Choosing moments to bound the energy of an acyclic C₁₂H₁₄ non-Kekulé diradical in the Hubbard model

The molecule is C₁₂H₁₄, with the SMILES [CH2]C=CC=C(C=CC=C)C([CH2])=C. Its 12 carbons, numbered in that order, have one π orbital each, and the 11 bonds are 1–2–…–9, 10–11, 5–10 and 10–12. The Hamiltonian is H = −t Σ hᵢⱼ + U Σ nᵢ↑nᵢ↓, where hᵢⱼ = Σσ (c†ᵢσ cⱼσ + h.c.) hops along a bond. Here t = 1 and U = 4, so energies are in units of t.

E₀ is the lowest energy of this finite lattice model with 12 π electrons. Which of nine families of constraints raise a lower bound on it most cheaply?

Bounds are rounded outwards (lower ones down, upper ones up). Unless stated otherwise, gaps and percentages come from the printed numbers.

The Hückel levels are ±2.149, ±1.618, ±1.543, ±1, ±0.618 and 0 (twice), so 12 free electrons leave an open shell, with two in the two orbitals at 0, at a total of −13.86. With the interaction, the best determinant found, with Sᶻ = 1, gives E₀ ≤ −5.130, and a Lanczos vector of spin 1 over 853,776 determinants gives E₀ ≤ −6.291. Their difference, 1.161, serves as the correlation energy.

A ground state makes the matrix ⟨A†B⟩ positive semidefinite for A, B in any list of operators, and has ⟨A†(Σnᵢ − 12)⟩ = 0, so the least ⟨H⟩ under these conditions is a lower bound. The first list has 1, cᵢσ, nᵢ, nᵢ↑nᵢ↓, cᵢ↑cᵢ↓, the spins Sᵢ and their adjoints. Averaging over spin rotations, particle–hole conjugation and the four permutations of the atoms that preserve H leaves 151 unknown moments, and the bound is −13.857, which up to rounding is no better than dropping the interaction. No state has the optimal moments found. They make atom 10 empty, single and double with probabilities p₀ = 0.000, p₁ = 1.000 and p₂ = 0.000, for which Cauchy–Schwarz limits √(⟨h₅,₁₀⟩² + ⟨h₁₀,₁₁⟩² + ⟨h₁₀,₁₂⟩²) to √(8p₁)(√p₀ + √p₂) = 0.00, yet they have √(0.773² + 1.291² + 1.291²) = 1.98.

At atom 5 the equations of motion are
  [c₅↑, H] = −c₄↑ − c₆↑ − c₁₀↑ + 4n₅↓c₅↑,
  [n₅↓c₅↑, H] = 4n₅↓c₅↑ − (n₅↓c₄↑ − S⁻₅c₄↓ + c†₄↓c₅↑c₅↓) − (n₅↓c₆↑ − S⁻₅c₆↓ + c†₆↓c₅↑c₅↓) − (n₅↓c₁₀↑ − S⁻₅c₁₀↓ + c†₁₀↓c₅↑c₅↓).
They suggest some of these nine candidates, each taken together with adjoints, spin-rotated images and i ↔ j:
- Hubbard operators: nᵢ↓cᵢ↑ on the 12 atoms
- hops: Σσ c†ᵢσ cⱼσ on the 11 bonds
- singlet pairs: cᵢ↑cⱼ↓ − cᵢ↓cⱼ↑ on the 11 bonds
- spin-dressed electrons: Sᶻᵢcⱼ↑ + S⁻ᵢcⱼ↓ on the 11 bonds
- charge-dressed electrons: nᵢcⱼ↑ on the 11 bonds
- spin twists: Sᵢ×Sⱼ on the 11 bonds
- distant spin dressings: Sᶻᵢcₖ↑ + S⁻ᵢcₖ↓ on the 12 pairs i, k two bonds apart
- four-site density matrices: ρ ⪰ 0 on the 14 connected sets of four
- stationarity conditions: ⟨[H, A†B]⟩ = 0, true of any eigenstate, for A and B of the form cᵢ↑ or nᵢ↓cᵢ↑

Each round tries every candidate left. The table gives the share of the remaining gap that it closes, and in brackets the moments that it adds. Of those that close at least 2% and a third of the round's largest share, the best per added moment is kept. A row ends when its family is kept. We stop after six rounds. Figures for sets whose bounds aren't printed use unrounded values.

candidate | round 1 | round 2 | round 3 | round 4 | round 5 | round 6
Hubbard operators | 85% (43) | 67% (43) | 41% (43)
hops | 53% (99) | 9% (99) | 37% (99) | 11% (99) | 1% (92) | 0.4% (80)
singlet pairs | 55% (26)
spin-dressed electrons | 0% (95) | 57% (95) | 32% (95) | 64% (136)
charge-dressed electrons | 65% (95) | 22% (95) | 31% (95) | 23% (136) | 4% (199) | 4% (266)
spin twists | 0% (26) | 45% (26)
distant spin dressings | 0% (101) | 32% (101) | 6% (101) | 31% (148) | 36% (235)
four-site density matrices | 94% (2501) | 89% (2489) | 85% (2477) | 77% (2454) | 51% (2393) | 35% (2311)
stationarity conditions | 0% (54) | 0% (54) | 0% (54) | 3% (38) | 1% (38) | 0.3% (38)

round | added | moments | largest block | seconds for the kept set | E₀ ≥ | gap/correlation energy
1 | singlet pairs | 177 | 13 | 0.1 | −9.679 | 292%
2 | spin twists | 203 | 13 | 0.1 | −8.160 | 161%
3 | Hubbard operators | 246 | 14 | 0.1 | −7.388 | 94%
4 | spin-dressed electrons | 382 | 26 | 0.2 | −6.685 | 34%
5 | distant spin dressings | 617 | 38 | 0.5 | −6.545 | 22%
6 | four-site density matrices | 2928 | 38 | 27 | −6.457 | 14%

The spin-dressed electrons work together with the singlet pairs: they raise the bound by under 0.001 in round 1, but by 1.945 in round 2. Once the spin-dressed electrons are in, the gain from four-site density matrices falls from 0.839 to 0.202. Leaving one family out of the final set multiplies its gap by 1.04 (singlet pairs), 1.06 (spin twists), 1.16 (Hubbard operators), 1.33 (spin-dressed electrons), 1.16 (distant spin dressings) and 1.53 (four-site density matrices).

Here are some uncertified moments of the optima found, beside the symmetry-averaged trial state's. Some spin correlations are left out.

moment | round 1 | round 2 | round 6 | trial state
⟨n₁↑n₁↓⟩ | 0.079 | 0.101 | 0.069 | 0.070
⟨n₂↑n₂↓⟩ | 0.103 | 0.131 | 0.101 | 0.100
⟨n₃↑n₃↓⟩ | 0.093 | 0.128 | 0.098 | 0.096
⟨n₄↑n₄↓⟩ | 0.082 | 0.120 | 0.100 | 0.102
⟨n₅↑n₅↓⟩ | 0.080 | 0.130 | 0.116 | 0.115
⟨h₁₂⟩ | 1.420 | 1.472 | 1.210 | 1.248
⟨h₂₃⟩ | 1.295 | 1.178 | 0.847 | 0.783
⟨h₃₄⟩ | 1.276 | 1.335 | 1.090 | 1.100
⟨h₄₅⟩ | 1.135 | 1.130 | 0.915 | 0.861
⟨h₅,₁₀⟩ | 1.006 | 1.030 | 0.735 | 0.691
⟨S₁·S₂⟩ | – | – | −0.483 | −0.510
⟨S₂·S₃⟩ | – | – | −0.252 | −0.214
⟨S₃·S₄⟩ | – | – | −0.392 | −0.394
⟨S₄·S₅⟩ | – | – | −0.281 | −0.246

The mean occupations per one-electron orbital, each rounded on its own, are:

level | round 1 | round 2 | round 6 | trial state
−2.149 | 1.991 | 1.990 | 1.845 | 1.840
−1.618 | 1.996 | 2.000 | 1.799 | 1.788
−1.543 | 1.977 | 1.978 | 1.782 | 1.773
−1.000 | 1.968 | 1.954 | 1.706 | 1.677
−0.618 | 1.996 | 2.000 | 1.608 | 1.589
0.000 | 1.000 | 1.000 | 1.000 | 1.000
0.618 | 0.004 | 0.001 | 0.392 | 0.411
1.000 | 0.032 | 0.046 | 0.294 | 0.323
1.543 | 0.023 | 0.022 | 0.218 | 0.227
1.618 | 0.004 | 0.001 | 0.201 | 0.212
2.149 | 0.009 | 0.010 | 0.155 | 0.160

With the multipliers checked in interval arithmetic, the families kept give −6.457 ≤ E₀ ≤ −6.291. For other values of U, here is the bracket with the first list and Hubbard operators, and the share of it that one more family closes. Families that would need 1800 moments or more in the original model are left out.

U | 1 | 2 | 8 | 16
E₀ ≤ | −11.281 | −9.183 | −3.604 | −1.879
E₀ ≥ | −11.624 | −9.871 | −4.728 | −2.628
hops | 0% | 0% | 0% | 0%
singlet pairs | 0% | 0% | 0% | 0%
spin-dressed electrons | 62% | 59% | 56% | 58%
charge-dressed electrons | 15% | 17% | 19% | 16%
spin twists | 0% | 0% | 0% | 0%
distant spin dressings | 49% | 42% | 21% | 10%
stationarity conditions | 0% | 0% | 0% | 0%